Vibrational levels v = 0 to 6 of ⁸⁸Sr¹³⁰Te

The ¹Σ⁺ state of ⁸⁸Sr¹³⁰Te, not rotating, is modelled in cm⁻¹ on the whole line by

H = −0.463 d²/dx² + V, V = 21750y² + 200y³ − 200y⁴ + 700y⁵ + 1100y⁶, y = 1 − e⁻ˣ < 1.

Here x = 1.2(r − 2.858) for a bond length r in Å, and the reduced mass 52.428 u gives the kinetic coefficient K = 0.463. V was fitted to CCSD(T)/def2-TZVPP energies from 2.56 to 3.18 Å (rms error 0.2 cm⁻¹ about its unrounded minimum) and made to keep a single well outside that range; the rounded numbers define H.

Enclose the eigenvalues E₀ < … < E₆. Could a single Morse curve have these 7 levels? All claims are about this model, not about experiment.

Bounds, including derived ones and any figure marked "at least", are rounded outwards (lower ones down, upper ones up). Unless stated otherwise, widths and differences come from the printed numbers.

A lower bound on E₆ from a trial function needs one on E₇ first. The Morse curve M = 21580(y + 0.0007)² − 2 lies under V, since V − M ≈ 1.989 − 30.21y + 170y² + 200y³ − 200y⁴ + 700y⁵ + 1100y⁶ is never negative for y ≤ 1 (Sturm's theorem). Its levels, 200.0553(v + ½) − 0.463(v + ½)² − 2, are lower bounds by the min–max principle: E₀ ≥ 97.9, E₁ ≥ 297.0, E₂ ≥ 495.2, E₃ ≥ 692.5, E₄ ≥ 888.8, E₅ ≥ 1084.2, E₆ ≥ 1278.7 and E₇ ≥ 1472.3.

As trial functions take φ_v = exp(−(216.24 − v)x − 216.7e⁻ˣ) L_v^(432.48 − 2v)(433.4e⁻ˣ), with L a Laguerre polynomial. They are the eigenfunctions of a Morse curve close to 21742(y + 0.000185)², and their mean energies ε and variances σ² are rational. Kato's inequalities, ε − σ²/(β − ε) ≤ E_v ≤ ε + σ²/(ε − α) for E_(v−1) ≤ α < ε < β ≤ E_(v+1), pass each level's best bound so far to its neighbour. Going down, the first step is 1285.111124 − 0.70107/(1472.3 − 1285.111124) for E₆. Going up from E₀ ≤ 100.23340, the first step is 300.009761 + 0.23214/199.776361 for E₁.

v | ε | σ² | lower | upper
0 | 100.233394 | 0.1034 | 100.23287 | 100.23340
1 | 300.009761 | 0.23214 | 300.00859 | 300.01093
2 | 498.864027 | 0.24254 | 498.86280 | 498.86525
3 | 696.798770 | 0.20562 | 696.79772 | 696.79981
4 | 893.816535 | 0.20422 | 893.81549 | 893.81758
5 | 1089.919829 | 0.33344 | 1089.91812 | 1089.92153
6 | 1285.111124 | 0.70107 | 1285.10737 | 1285.11472

Lehmann's method uses all functions at once: if (H − λ)(H − 1472.3) is negative on a j-dimensional space, at least j levels lie between λ and 1472.3, and as at most 7 lie below that, E_(7−j) > λ. Take exp(−(210.24 + k)x − 216.7e⁻ˣ) for k = 0, …, N − 1, which span φ₀ to φ₆ at N = 7. With Ritz values from above, the widths for some of the levels, in parts per million of the fundamental (199.8 cm⁻¹), are as follows. The first row is the table above, and the others are taken before rounding. Only the first row's time includes optimizing the exponents.

functions | E₀ | E₁ | E₃ | E₄ | E₅ | E₆ | time
one each | 2.7 | 12 | 10 | 10 | 17 | 37 | 800 ms
N = 7 | <0.001 | <0.001 | 0.096 | 1.2 | 3.4 | 16 | 10 ms
N = 11 | <0.001 | <0.001 | <0.001 | <0.001 | <0.001 | 0.063 | 10 ms
N = 15 | <0.001 | <0.001 | <0.001 | <0.001 | <0.001 | <0.001 | 20 ms

For v = 2 and 3, ε is provably below E_v (by up to 0.00012), so the mean alone would have been a false upper bound. The best of these enclosures for ⁸⁸Sr¹³⁰Te, rounded outwards, are:

v | E_v | E_v − 2E_(v−1) + E_(v−2)
0 | [100.23289, 100.23290] | –
1 | [300.00963, 300.00964] | –
2 | [498.86412, 498.86413] | [−0.92227, −0.92223]
3 | [696.79889, 696.79890] | [−0.91974, −0.91970]
4 | [893.81646, 893.81647] | [−0.91722, −0.91718]
5 | [1089.91929, 1089.91930] | [−0.91476, −0.91472]
6 | [1285.10983, 1285.10984] | [−0.91231, −0.91227]

A Morse spectrum has equal second differences, so these levels are not one. Extrapolating it from the lowest three gives 15E₂ − 24E₁ + 10E₀ for v = 6. That lies in [1285.05934, 1285.05983], and is too low by at least 0.050 cm⁻¹.

Gaps and ratios use the printed bounds unless stated. Intermediate decimals and uncertified values are each rounded from full precision.